The magnetization curve of the spin-½ Heisenberg bond-alternating diamond chain

Each cell n ∈ ℤ has spins aₙ, bₙ and cₙ of length ½ (ħ = 1), and

H = H₀ − h Sᶻ_total, with H₀ = Σₙ [aₙ·bₙ + aₙ·cₙ − 2 (bₙ·aₙ₊₁ + cₙ·aₙ₊₁) + 0.25 bₙ·cₙ].

Bound M, the ground state's Sᶻ per cell, for h ≥ 0.

Bounds on energies, M and h are rounded outwards (lower ones down, upper ones up). Widths come from the printed bounds.

Let e(h) be the ground-state energy per cell. At h = 0.8, the translates of

K = a₁·b₁ + a₁·c₁ − 2 b₁·a₂ − 2 c₁·a₂ + 0.25 b₁·c₁ − 1.25 aᶻ₁ + 0.45 aᶻ₂ − 0.8 bᶻ₁ − 0.8 cᶻ₁

add up to H. The sectors of K begin at 0.7625 for total Sᶻ = −2 (1 state), −1.762 for −1 (4), −2.024 for 0 (6), −2.0735 for 1 (4) and −1.6375 for 2 (1). So e(0.8) ≥ −2.074.

Below, L ≤ e comes in the same way from clusters of up to ten spins, with the best added operator that cancels between translates. These are separate certificates, which are not printed, and L(0.8) = −1.942 improves on the bound from K. A matrix-product state with ⟨H₀⟩ ≤ ε and magnetization m (both rounded safely) gives e ≤ U = ε − hm, rounded up. Reversing all spins shows that M ≥ 0 for h > 0. A ground state at h is a trial state at h′, so (h′ − h)M ≤ U(h) − L(h′), and the best h′ on each side gives the last column. A cluster certificate proves M = 1.5 for h > 1.387.

h | ε | m | U | L | proved M
0 | −1.6856 | 0 | −1.6856 | −1.714 | within ±0.16
0.2 | −1.6732 | 0.1072 | −1.6946 | −1.717 | 0 to 0.30
0.4 | −1.6183 | 0.288 | −1.7335 | −1.753 | 0.08 to 0.49
0.6 | −1.5162 | 0.4916 | −1.8111 | −1.831 | 0.29 to 0.66
0.8 | −1.3933 | 0.6633 | −1.9239 | −1.942 | 0.46 to 0.86
1 | −1.1938 | 0.8846 | −2.0784 | −2.095 | 0.68 to 1.07
1.2 | −0.9201 | 1.1329 | −2.2795 | −2.292 | 0.92 to 1.29
1.4 | −0.4375 | 1.5 | −2.5375 | −2.5375 | 1.5

The trial magnetization rises at every step of this grid until it saturates.

At h = 0.6, the rows 0.4 and 0.8 give (−1.753 + 1.8111)/0.2 ≤ M ≤ (−1.8111 + 1.942)/0.2. That interval depends on the cluster (a run of sites in the order a₁, b₁, c₁, a₂, …) as follows. The row a₁…a₂ beats the −2.074 of K on the same cluster, because K has only simple weights and no other added operator.

best of up to three clusters of each length, by the sum of both L | L(0.4) | L(0.8) | M(0.6) | width, as a part of saturation | time
a₁…a₂ | −1.887 | −2.06 | 0 to 1.25 | 83% | 0.04 s
b₁…c₂ | −1.856 | −2.025 | 0 to 1.07 | 71% | 0.06 s
a₁…c₂ | −1.824 | −2.01 | 0 to 1.00 | 67% | 0.09 s
a₁…a₃ | −1.791 | −1.967 | 0.10 to 0.78 | 45% | 0.1 s
b₁…c₃ | −1.768 | −1.957 | 0.21 to 0.73 | 35% | 0.3 s
b₁…a₄ | −1.759 | −1.951 | 0.26 to 0.70 | 29% | 1 s
first table (up to 10 spins) | −1.753 | −1.942 | 0.29 to 0.66 | 25% | 14 s

The rounded table can't prove an exactly flat plateau, but it limits how wide one can be. A state of magnetization M has ⟨H₀⟩ ≥ L + hM for every row of the first table. To be a ground state it must lie at or below every trial energy, which is possible only between the fields listed here for chosen values of M.

M | ⟨H₀⟩ ≥ | lowest h | highest h
0 | −1.714 | 0 | (−1.6183 + 1.714)/0.288 ≤ 0.34
1/2 | −1.531 | (−1.531 + 1.6183)/(0.5 − 0.288) ≥ 0.41 | (−1.3933 + 1.531)/(0.6633 − 0.5) ≤ 0.85
1 | −1.092 | (−1.092 + 1.3933)/(1 − 0.6633) ≥ 0.89 | (−0.9201 + 1.092)/(1.1329 − 1) ≤ 1.30